Ground-state bootstrap of a soft mode with three components

On the whole of ℝ³, with ħ = 1, H = ½(p_x² + p_y² + p_z²) + V and
  V = −3(x² + y² + z²) + (x² + y² + z²)² + 0.5(x²y² + x²z² + y²z²) + 0.1(x² + y² + z²)³ − 0.5x.
Bound the ground energy E₀ on both sides.

Bounds, including derived ones, are rounded outwards (lower ones down, upper ones up). Widths, growth factors and percentages come from the printed numbers, and keep two significant digits.

Expanded, V = 0.1x⁶ + 0.3x⁴y² + 0.3x⁴z² + 0.3x²y⁴ + 0.6x²y²z² + 0.3x²z⁴ + 0.1y⁶ + 0.3y⁴z² + 0.3y²z⁴ + 0.1z⁶ + x⁴ + 2.5x²y² + 2.5x²z² + y⁴ + 2.5y²z² + z⁴ − 3x² − 3y² − 3z² − 0.5x. The ground state is invariant under z → −z, y → −y and (y, z) → (z, y). The partial derivatives of V are
  V_x = 0.6x⁵ + 1.2x³y² + 1.2x³z² + 0.6xy⁴ + 1.2xy²z² + 0.6xz⁴ + 4x³ + 5xy² + 5xz² − 6x − 0.5
  V_y = 0.6x⁴y + 1.2x²y³ + 1.2x²yz² + 0.6y⁵ + 1.2y³z² + 0.6yz⁴ + 5x²y + 4y³ + 5yz² − 6y
  V_z = 0.6x⁴z + 1.2x²y²z + 1.2x²z³ + 0.6y⁴z + 1.2y²z³ + 0.6z⁵ + 5x²z + 5y²z + 4z³ − 6z
Stationarity, ⟨[H, O]⟩ = 0, gives
  O = xp_x: ⟨p_x²⟩ = 0.6⟨x⁶⟩ + 1.2⟨x⁴y²⟩ + 1.2⟨x⁴z²⟩ + 0.6⟨x²y⁴⟩ + 1.2⟨x²y²z²⟩ + 0.6⟨x²z⁴⟩ + 4⟨x⁴⟩ + 5⟨x²y²⟩ + 5⟨x²z²⟩ − 6⟨x²⟩ − 0.5⟨x⟩
  O = yp_y: ⟨p_y²⟩ = 0.6⟨x⁴y²⟩ + 1.2⟨x²y⁴⟩ + 1.2⟨x²y²z²⟩ + 0.6⟨y⁶⟩ + 1.2⟨y⁴z²⟩ + 0.6⟨y²z⁴⟩ + 5⟨x²y²⟩ + 4⟨y⁴⟩ + 5⟨y²z²⟩ − 6⟨y²⟩
  O = p_x: 0.6⟨x⁵⟩ + 1.2⟨x³y²⟩ + 1.2⟨x³z²⟩ + 0.6⟨xy⁴⟩ + 1.2⟨xy²z²⟩ + 0.6⟨xz⁴⟩ + 4⟨x³⟩ + 5⟨xy²⟩ + 5⟨xz²⟩ − 6⟨x⟩ − 0.5 = 0
So E₀ = ⟨ε⟩, with ε = 0.4x⁶ + 1.2x⁴y² + 1.2x⁴z² + 1.2x²y⁴ + 2.4x²y²z² + 1.2x²z⁴ + 0.4y⁶ + 1.2y⁴z² + 1.2y²z⁴ + 0.4z⁶ + 3x⁴ + 7.5x²y² + 7.5x²z² + 3y⁴ + 7.5y²z² + 3z⁴ − 6x² − 6y² − 6z² − 0.75x.

Every state has ⟨O†O⟩ ≥ 0, and the ground state also has ⟨O†[H, O]⟩ ≥ 0, as O cannot lower its energy. For O = ∂_x + W, with a polynomial W, these are ⟨P⟩ ≥ 0 and ⟨N⟩ ≥ 0, where
  P = xV_x + W² − W_x, N = ½V_xx − 2WV_x + 0.5|∇W|², and likewise in the other variables.

From below:
  O = ∂_x − 0.6 + 0.7x + 0.3x² + 0.3y² + 0.3z² + 0.3x³ + 0.5xy² + 0.5xz²: P₁ = 0.69x⁶ + 1.5x⁴y² + 1.5x⁴z² + 0.85x²y⁴ + 1.7x²y²z² + 0.85x²z⁴ + 0.18x⁵ + 0.48x³y² + 0.48x³z² + 0.3xy⁴ + 0.6xy²z² + 0.3xz⁴ + 4.51x⁴ + 5.88x²y² + 5.88x²z² + 0.09y⁴ + 0.18y²z² + 0.09z⁴ + 0.06x³ − 0.18xy² − 0.18xz² − 6.77x² − 0.86y² − 0.86z² − 1.94x − 0.34
  O = ∂_y + 0.7y + 0.5x²y + 0.3y³ + 0.5yz²: P₂ = 0.85x⁴y² + 1.5x²y⁴ + 1.7x²y²z² + 0.69y⁶ + 1.5y⁴z² + 0.85y²z⁴ + 5.7x²y² + 4.42y⁴ + 5.7y²z² − 0.5x² − 6.41y² − 0.5z² − 0.7
  O = ∂_z + 0.7z + 0.5x²z + 0.5y²z + 0.3z³: P₃ = 0.85x⁴z² + 1.7x²y²z² + 1.5x²z⁴ + 0.85y⁴z² + 1.5y²z⁴ + 0.69z⁶ + 5.7x²z² + 5.7y²z² + 4.42z⁴ − 0.5x² − 0.5y² − 6.41z² − 0.7
  ε − 0.5P₁ − 0.5P₂ − 0.5P₃ = 0.055x⁶ + 0.025x⁴y² + 0.025x⁴z² + 0.025x²y⁴ − 0.15x²y²z² + 0.025x²z⁴ + 0.055y⁶ + 0.025y⁴z² + 0.025y²z⁴ + 0.055z⁶ − 0.09x⁵ − 0.24x³y² − 0.24x³z² − 0.15xy⁴ − 0.3xy²z² − 0.15xz⁴ + 0.745x⁴ + 1.71x²y² + 1.71x²z² + 0.745y⁴ + 1.71y²z² + 0.745z⁴ − 0.03x³ + 0.09xy² + 0.09xz² − 2.115x² − 2.115y² − 2.115z² + 0.22x + 0.87
This is −0.59 plus a sum of squares, whose exact Gram blocks have sizes 8, 2 and 4.
Hence E₀ ≥ −0.59.

From above:
  O = ∂_x + 3x − 0.3y² − 0.3z² + 0.1xy² + 0.1xz²: N₄ = −0.12x⁶y² − 0.12x⁶z² − 0.24x⁴y⁴ − 0.48x⁴y²z² − 0.24x⁴z⁴ − 0.12x²y⁶ − 0.36x²y⁴z² − 0.36x²y²z⁴ − 0.12x²z⁶ + 0.36x⁵y² + 0.36x⁵z² + 0.72x³y⁴ + 1.44x³y²z² + 0.72x³z⁴ + 0.36xy⁶ + 1.08xy⁴z² + 1.08xy²z⁴ + 0.36xz⁶ − 3.6x⁶ − 8x⁴y² − 8x⁴z² − 4.6x²y⁴ − 9.2x²y²z² − 4.6x²z⁴ + 2.4x³y² + 2.4x³z² + 3xy⁴ + 6xy²z² + 3xz⁴ − 22.5x⁴ − 26.98x²y² − 26.98x²z² + 0.305y⁴ + 0.61y²z² + 0.305z⁴ − 3.62xy² − 3.62xz² + 42x² + 2.68y² + 2.68z² + 3x + 1.5
  O = ∂_y + 3.2y + 0.3xy − 0.1x²y: N₅ = 0.12x⁶y² + 0.24x⁴y⁴ + 0.24x⁴y²z² + 0.12x²y⁶ + 0.24x²y⁴z² + 0.12x²y²z⁴ − 0.36x⁵y² − 0.72x³y⁴ − 0.72x³y²z² − 0.36xy⁶ − 0.72xy⁴z² − 0.36xy²z⁴ − 2.84x⁴y² − 6.88x²y⁴ − 6.68x²y²z² − 3.84y⁶ − 7.68y⁴z² − 3.84y²z⁴ − 3x³y² − 2.4xy⁴ − 3xy²z² + 0.305x⁴ − 31.38x²y² + 0.6x²z² − 24.1y⁴ − 30.2y²z² + 0.3z⁴ − 0.03x³ + 3.54xy² + 2.225x² + 44.445y² + 2.5z² + 0.96x + 2.12
  O = ∂_z + 3.2z + 0.3xz − 0.1x²z: N₆ = 0.12x⁶z² + 0.24x⁴y²z² + 0.24x⁴z⁴ + 0.12x²y⁴z² + 0.24x²y²z⁴ + 0.12x²z⁶ − 0.36x⁵z² − 0.72x³y²z² − 0.72x³z⁴ − 0.36xy⁴z² − 0.72xy²z⁴ − 0.36xz⁶ − 2.84x⁴z² − 6.68x²y²z² − 6.88x²z⁴ − 3.84y⁴z² − 7.68y²z⁴ − 3.84z⁶ − 3x³z² − 3xy²z² − 2.4xz⁴ + 0.305x⁴ + 0.6x²y² − 31.38x²z² + 0.3y⁴ − 30.2y²z² − 24.1z⁴ − 0.03x³ + 3.54xz² + 2.225x² + 2.5y² + 44.445z² + 0.96x + 2.12
  −ε − 0.13N₄ − 0.13N₅ − 0.13N₆ − 0.03V_x = 0.068x⁶ + 0.2092x⁴y² + 0.2092x⁴z² + 0.2924x²y⁴ + 0.5328x²y²z² + 0.2924x²z⁴ + 0.0992y⁶ + 0.2976y⁴z² + 0.2976y²z⁴ + 0.0992z⁶ − 0.018x⁵ + 0.042x³y² + 0.042x³z² − 0.096xy⁴ − 0.036xy²z² − 0.096xz⁴ − 0.1543x⁴ + 0.0088x²y² + 0.0088x²z² + 0.05435y⁴ + 0.2727y²z² + 0.05435z⁴ − 0.1122x³ − 0.1396xy² − 0.1396xz² − 0.0385x² − 0.45125y² − 0.45125z² + 0.2904x − 0.7312
This is −1.07 plus a sum of squares, whose exact Gram blocks have sizes 8, 4 and 3.
Hence E₀ ≤ 1.07.

Give weight 1 to x, y and z and weight 3 to each momentum. Both conditions, for all O up to a total weight, and stationarity, for products of two such O, form a semidefinite program in the moments. Its least and greatest ⟨H⟩ bound E₀, and its duals are checked exactly. The width between the bounds is relative to the zero-point energy, E₀ − min V ≈ 2.56.

constraints | free moments | lower | upper | width | seconds
⟨V⟩ with position moments only | 19 | −2.5626 | none | — | 0.03
weight 3, without ⟨O†[H, O]⟩ ≥ 0 | 18 | −0.51 | none | — | 0.05
weight 3 (23 operators) | 24 | −0.51 | 0.86 | 0.54 | 0.1
weight 4 (47 operators) | 52 | −0.024 | 0.26 | 0.11 | 0.3
weight 5 (86 operators) | 94 | −0.0041 | 0.018 | 0.0086 | 1
weight 6 (150 operators) | 150 | −0.0019975 | −0.00143 | 2.2×10⁻⁴ | 6
weight 7 (249 operators) | 239 | −0.00199405 | −0.00199374 | 1.2×10⁻⁷ | 43

Trial states give E₀ ≤ 0.13 (Hartree product) and E₀ ≤ −0.00199337 (24 oscillator states a variable). The bootstrap's upper bound passes the first at weight 5.

With constraints left out at weight 5, each bound's distance from the opposite end of the best interval, [−0.00199405, −0.00199374], grows by the factor in brackets:

restriction | lower | upper
no O above weight 3 mixes variables | −0.094 (×44) | 0.69 (×35)
no O above weight 3 mixes three variables | −0.0064 (×2.1) | 0.046 (×2.4)
⟨O†O⟩ only without momenta | −1.06 (×500) | 0.41 (×21)
⟨O†[H, O]⟩ ≥ 0 only to weight 4, stationarity kept | −0.015 (×6.2) | 0.040 (×2.1)
no O of weight 5 acts on x | −0.018 (×7.6) | 0.17 (×8.6)

The same constraints bound other means. The further columns are uncertified.

mean of | certified at weight 5 | a loose optimum at weight 3, without ⟨O†[H, O]⟩ ≥ 0 | Hartree product state
x | [0.243, 0.262] | 0.11 | 0.22
x² | [0.3944, 0.4038] | 0.44 | 0.37
y² | [0.3447, 0.3512] | 0.43 | 0.33
x²y² | [0.1115, 0.1147] | 0.049 | 0.12
y²z² | [0.0991, 0.1029] | 0.047 | 0.11
x⁴ | [0.385, 0.398] | 0.49 | 0.33
p_x² | [0.867, 0.893] | 0.79 | 0.87

O = y − 0.07xy − 0.11x²y − 0.1y³ − 0.12yz² has zero mean, ⟨O[H, O]⟩ ≤ 0.334 and ⟨O²⟩ ≥ 0.2374, so E₁ − E₀ ≤ 1.407 (diagonalization gives 1.373). The variance of y is at least 0.344, so the dipole sum rule makes its polarizability at least 4 × 0.344² ≥ 0.473. A Gaussian with variances 0.29, 0.3 and 0.3, centred at (0.2, 0, 0), gives E₀ ≤ 0.270, above the best upper bound by 11% of the zero-point energy.